Exactly solvable pieces for the spin-1 Heisenberg model on the martini lattice with centred nonagons, J = (1, 1, 1, 1)

Spins 1 sit on the infinite martini lattice with centred nonagons. Its 2D cell has five sites (A, B, C1 to C3), and C1(−1,1) is C1 shifted by (−1,1) cells. Each cell's 15 bonds form four symmetry classes:
class 1, J₁ = 1: C1–C2, C1–C3, C2–C3 (making triangles)
class 2, J₂ = 1: B–C1(−1,1), B–C2(−1,0), B–C3 (making three-arm stars)
class 3, J₃ = 1: A–C1, A–C1(−1,0), A–C2(−1,0), A–C2(0,−1), A–C3, A–C3(0,−1) (spokes, making a connected net)
class 4, J₄ = 1: A–B, A–B(0,−1), A–B(1,−1) (spokes, making a connected net)
H = Σ J Sᵢ·Sⱼ counts each bond once, with ħ = 1. Bound the ground-state energy per site, e.

Decimal bounds are rounded outwards (lower ones down, upper ones up). Gaps and percentages come from the printed numbers.

Let cₖ be the mean of ⟨S·S⟩ over class k. The classes have 3/5, 3/5, 6/5 and 3/5 bonds per site, so e = (3/5)c₁ + (3/5)c₂ + (6/5)c₃ + (3/5)c₄. An operator inequality on a small piece, averaged over its symmetry copies, constrains c₁, c₂, c₃ and c₄ in any state. Minimizing e under such constraints gives a lower bound. A piece's sites are numbered as listed, and a sum of spins shares its letter with its quantum number.

Single bonds allow −2 ≤ c₁, c₂, c₃, c₄ ≤ 1, so e ≥ −6, with the optimum c = (−2, −2, −2, −2).

Stars.
(a) On the five-arm star {C1, A, C2, C3, A(1,0), B(1,−1)}, K = S₂+…+S₆ and T = S₁+K give S₁·K = (1/2)T(T+1) − (1/2)K(K+1) − 1, with minimum −6 at (K, T) = (5, 4) (next −5 at (4, 3), then −4 at (3, 2)). Its bonds 1–3, 1–4 (class 1), 1–6 (class 2) and 1–2, 1–5 (class 3) give 2c₁ + c₂ + 2c₃ ≥ −6, which the last optimum's −10 violates.
(b) On the six-arm star {B, A, C3, A(0,1), C2(−1,0), A(−1,1), C1(−1,1)}, K = S₂+…+S₇ and T = S₁+K give S₁·K = (1/2)T(T+1) − (1/2)K(K+1) − 1, with minimum −7 at (K, T) = (6, 5) (next −6 at (5, 4), then −5 at (4, 3)). Its bonds 1–3, 1–5, 1–7 (class 2) and 1–2, 1–4, 1–6 (class 4) give 3c₂ + 3c₄ ≥ −7, which the last optimum's −12 violates.
(c) On the nine-arm star {A, B, C1, C3, B(0,−1), C1(−1,0), C2(−1,0), C2(0,−1), C3(0,−1), B(1,−1)}, K = S₂+…+S₁₀ and T = S₁+K give S₁·K = (1/2)T(T+1) − (1/2)K(K+1) − 1, with minimum −10 at (K, T) = (9, 8) (next −9 at (8, 7), then −8 at (7, 6)). Its bonds 1–3, 1–4, 1–6, 1–7, 1–8, 1–9 (class 3) and 1–2, 1–5, 1–10 (class 4) give 6c₃ + 3c₄ ≥ −10, which the last optimum's −18 violates.
By (a), (b) and (c), e = (3/10)(2c₁ + c₂ + 2c₃) + (1/10)(3c₂ + 3c₄) + (1/10)(6c₃ + 3c₄) ≥ −9/5 − 7/10 − 1 = −7/2, now at c = (−7/6, −4/3, −7/6, −1).

Simplices.
(d) On the triangle {A, B, C3}, T = S₁+S₂+S₃ gives S₁·S₂ + S₁·S₃ + S₂·S₃ = (1/2)T(T+1) − 3, with minimum −3 at T = 0 (next −2 at 1, then 0 at 2). Its bonds 2–3 (class 2), 1–3 (class 3) and 1–2 (class 4) give c₂ + c₃ + c₄ ≥ −3, which the last optimum's −7/2 violates.
(e) The triangle {A, C1, C3} has the levels of (d). Its bonds 2–3 (class 1) and 1–2, 1–3 (class 3) give c₁ + 2c₃ ≥ −3, which the last optimum's −7/2 violates.
(f) The triangle {C1, C2, C3} has the levels of (d). Its three bonds of class 1 give 3c₁ ≥ −3, which the last optimum's −7/2 violates.
By (d), (e) and (f), e = (3/5)(c₂ + c₃ + c₄) + (3/10)(c₁ + 2c₃) + (1/10)(3c₁) ≥ −9/5 − 9/10 − 3/10 = −3, now at c = (−1, −2/3, −1, −4/3).

Complete multipartite pieces gain nothing, as c = (−1, −2/3, −1, −4/3) still satisfies all 4 inequalities kept for these pieces, which aren't listed here.

Pieces with weighted inner bonds.
(g) On the braced square {A, C2, C1, C3}, K = S₁+S₂, L = S₃+S₄ and T = K+L give 2K·L + 3S₃·S₄ = T(T+1) + (1/2)L(L+1) − K(K+1) − 6, with minimum −9 at (K, L, T) = (2, 1, 1) and (2, 2, 0) (next −7 at (1, 1, 0) and (2, 2, 1)). Its bonds 2–3, 2–4, 3–4 (class 1) and 1–3, 1–4 (class 3), counted with their weights, give 7c₁ + 4c₃ ≥ −9, which the last optimum's −11 violates.
(h) On the three-triangle windmill {A, C1, C3, C1(−1,0), C2(−1,0), C2(0,−1), C3(0,−1)}, K = S₂+S₃, L = S₄+S₅, M = S₆+S₇, N = K+L+M and T = S₁+N give 2S₁·N + S₆·S₇ + S₄·S₅ + S₂·S₃ = T(T+1) − N(N+1) + (1/2)M(M+1) + (1/2)L(L+1) + (1/2)K(K+1) − 8, with minimum −11 at (K, L, M, N, T) = (1, 1, 1, 3, 2), (1, 1, 2, 4, 3), (1, 2, 2, 5, 4) and (2, 2, 2, 6, 5) (next −10), up to swapping like groups of sites. Its bonds 2–3, 4–5, 6–7 (class 1) and 1–2, 1–3, 1–4, 1–5, 1–6, 1–7 (class 3), counted with their weights, give 3c₁ + 12c₃ ≥ −11, which the last optimum's −15 violates.
(i) The three-triangle windmill {B, A, C3, A(0,1), C1(−1,1), C2(−1,0), A(−1,1)} has the levels of (h). Its bonds 1–3, 1–5, 1–6 (class 2), 2–3, 4–5, 6–7 (class 3) and 1–2, 1–4, 1–7 (class 4), counted with their weights, give 6c₂ + 3c₃ + 6c₄ ≥ −11, which the last optimum's −15 violates.
By (g), (h) and (i), e = (1/16)(7c₁ + 4c₃) + (13/240)(3c₁ + 12c₃) + (1/10)(6c₂ + 3c₃ + 6c₄) ≥ −9/16 − 143/240 − 11/10 = −271/120, now at c = (−8/9, −49/72, −25/36, −29/36).

Trial states give upper bounds.
Put B, C2 and C3 down and A and C1 up in every cell. Then 2 of 3, 1 of 3, 4 of 6 and 3 of 3 bonds are antiparallel, so c = (−1/3, 1/3, −1/3, −1) and e ≤ −1.
On each antiparallel bond, with i up and j down, now apply exp(−2iθ SˣᵢSʸⱼ), and write s = sin θ, u = cos θ. These gates commute, and a partner of spin S shortens a site's mean spin by u^(2S). Summing 2S over a site's partners gives m = 14 (A), 8 (B) and 6 (C1, C2, C3). With g = uᵐ⁻¹, a gated bond's ⟨S·S⟩ is multiplied by gᵢgⱼ + s(gᵢ + gⱼ), and any other's by u^(2S) for each partner that its ends don't share:
  c₁ = (1/3)u⁴ − (2/3)u¹⁰ − (4/3)su⁵
  c₂ = (2/3)u⁶ − (1/3)u¹² − (1/3)su⁵ − (1/3)su⁷
  c₃ = (1/3)u¹² − (2/3)u¹⁸ − (2/3)su⁵ − (2/3)su¹³
  c₄ = −u²⁰ − su⁷ − su¹³
At s = 0.15, c ≈ (−0.4654, 0.2385, −0.4331, −1.0644) and e ≤ −1.2945.
Or isolate the 5-site piece {B, C1(−1,1), A, C3, C2(−1,0)}, repeated in every cell. Rotation-averaged ground states make all other bonds vanish. On {B, C1(−1,1), A, C3, C2(−1,0)}, K = S₄+S₅, L = S₃+K, M = S₂+L and T = S₁+M give S₁·M + S₃·K = (1/2)T(T+1) − (1/2)M(M+1) + (1/2)L(L+1) − (1/2)K(K+1) − 2, with minimum −6 at (K, L, M, T) = (2, 1, 2, 1). So e ≤ (−6)/5 = −6/5 = −1.2.

Each row keeps the pieces above it, except in the last column. Gaps run from the exact fractions above to the −1.2945 of the gated state, relative to its magnitude.
pieces added | inequalities kept for these pieces (the strongest for each left side) | e ≥ | gap | e ≥ from these and single bonds
single bonds | 8 | −6.0000 | 363% | −6.0000
stars | 25 | −3.5000 | 170% | −3.5000
simplices | 3 | −3.0000 | 132% | −3.0000
complete multipartite pieces | 4 | −3.0000 | 132% | −4.5000
pieces with weighted inner bonds | 195 | −2.2584 | 74% | −2.2584
The last column also rests on:
  2c₂ + 2c₃ ≥ −6, from equal weights on the square {A, B, C3, C2(−1,0)} (opposite corners first)
  c₁ + c₂ + c₃ + c₄ ≥ −6, from equal weights on the square {A, C1, C3, B(1,−1)} (opposite corners first)
  2c₁ + 2c₃ ≥ −6, from equal weights on the square {A, C2, C1, C3} (opposite corners first)
  2c₃ + 2c₄ ≥ −6, from equal weights on the square {A, A(1,0), C1, B(1,−1)} (opposite corners first)
  for complete multipartite pieces, e = (3/20)(2c₂ + 2c₃) + (3/10)(c₁ + c₂ + c₃ + c₄) + (3/20)(2c₁ + 2c₃) + (3/20)(2c₃ + 2c₄) ≥ −9/10 − 9/5 − 9/10 − 9/10 = −9/2
Of the inequalities kept in all rows together, 214 aren't printed above, as no bound in the table needs them.

So −2.2584 ≤ e ≤ −1.2945. The gated state leaves slack 4.0098 in (g), 4.4066 in (h) and 4.7453 in (i). Multiplied by 1/16, 13/240 and 1/10, that is 26%, 25% and 49% of the gap of 0.9639. With e ≤ −1.2945, single bonds and the lettered inequalities force c₁ ≥ −1.000; −1.167 ≤ c₃ ≤ 0.451.

Varying J₄ alone also uses:
  3c₂ ≥ −4, from equal weights on the three-arm star {B, C3, C2(−1,0), C1(−1,1)}
  2c₂ + 4c₃ + 4c₄ ≥ −8, from weights 2 (1–2, 1–3, 1–4, 1–5) and 1 (2–3, 4–5) on the bow tie {A, B, C3, C1, B(1,−1)}
  2c₂ + 2c₃ + 6c₄ ≥ −9, from weights 2 (1–2, 1–3, 1–4, 1–5) and 1 (3–4, 3–5) on the 5-site piece {B, A(−1,1), C3, A, A(0,1)}
  6c₂ + 2c₃ + 2c₄ ≥ −9, from weights 2 (1–2, 1–3, 1–4, 1–5) and 1 (3–4, 3–5) on the 5-site piece {B, C1(−1,1), A, C3, C2(−1,0)}
  5c₁ + 2c₂ + 2c₃ + c₄ ≥ −8, from weights 2 (1–2, 1–3, 1–4, 1–5) and 1 (2–3, 4–5) on the bow tie {C1, A, B(1,−1), C2, C3}
  4c₁ + 2c₂ + 6c₃ ≥ −10, from weights 2 (1–2, 1–3, 1–4, 1–5, 1–6) and 1 (3–4, 5–6) on the 6-site piece {C1, B(1,−1), A, C3, C2, A(1,0)}
The bound is then a broken line:
J₄ | optimal c | e ≥
0 to 3/16 | (−11/15, −4/3, −11/15, 7/30) | −53/25 + (7/50)J₄
3/16 to 3/8 | (−29/36, −179/144, −103/144, −1/18) | −167/80 − (1/30)J₄
3/8 to 33/38 | (−59/75, −173/150, −18/25, −8/25) | −507/250 − (24/125)J₄
33/38 to 1 | (−8/9, −49/72, −25/36, −29/36) | −71/40 − (29/60)J₄
1 to 34/21 | (−8/9, −13/36, −25/36, −9/8) | −19/12 − (27/40)J₄
34/21 to 2 | (−19/21, −1/3, −2/3, −7/6) | −54/35 − (7/10)J₄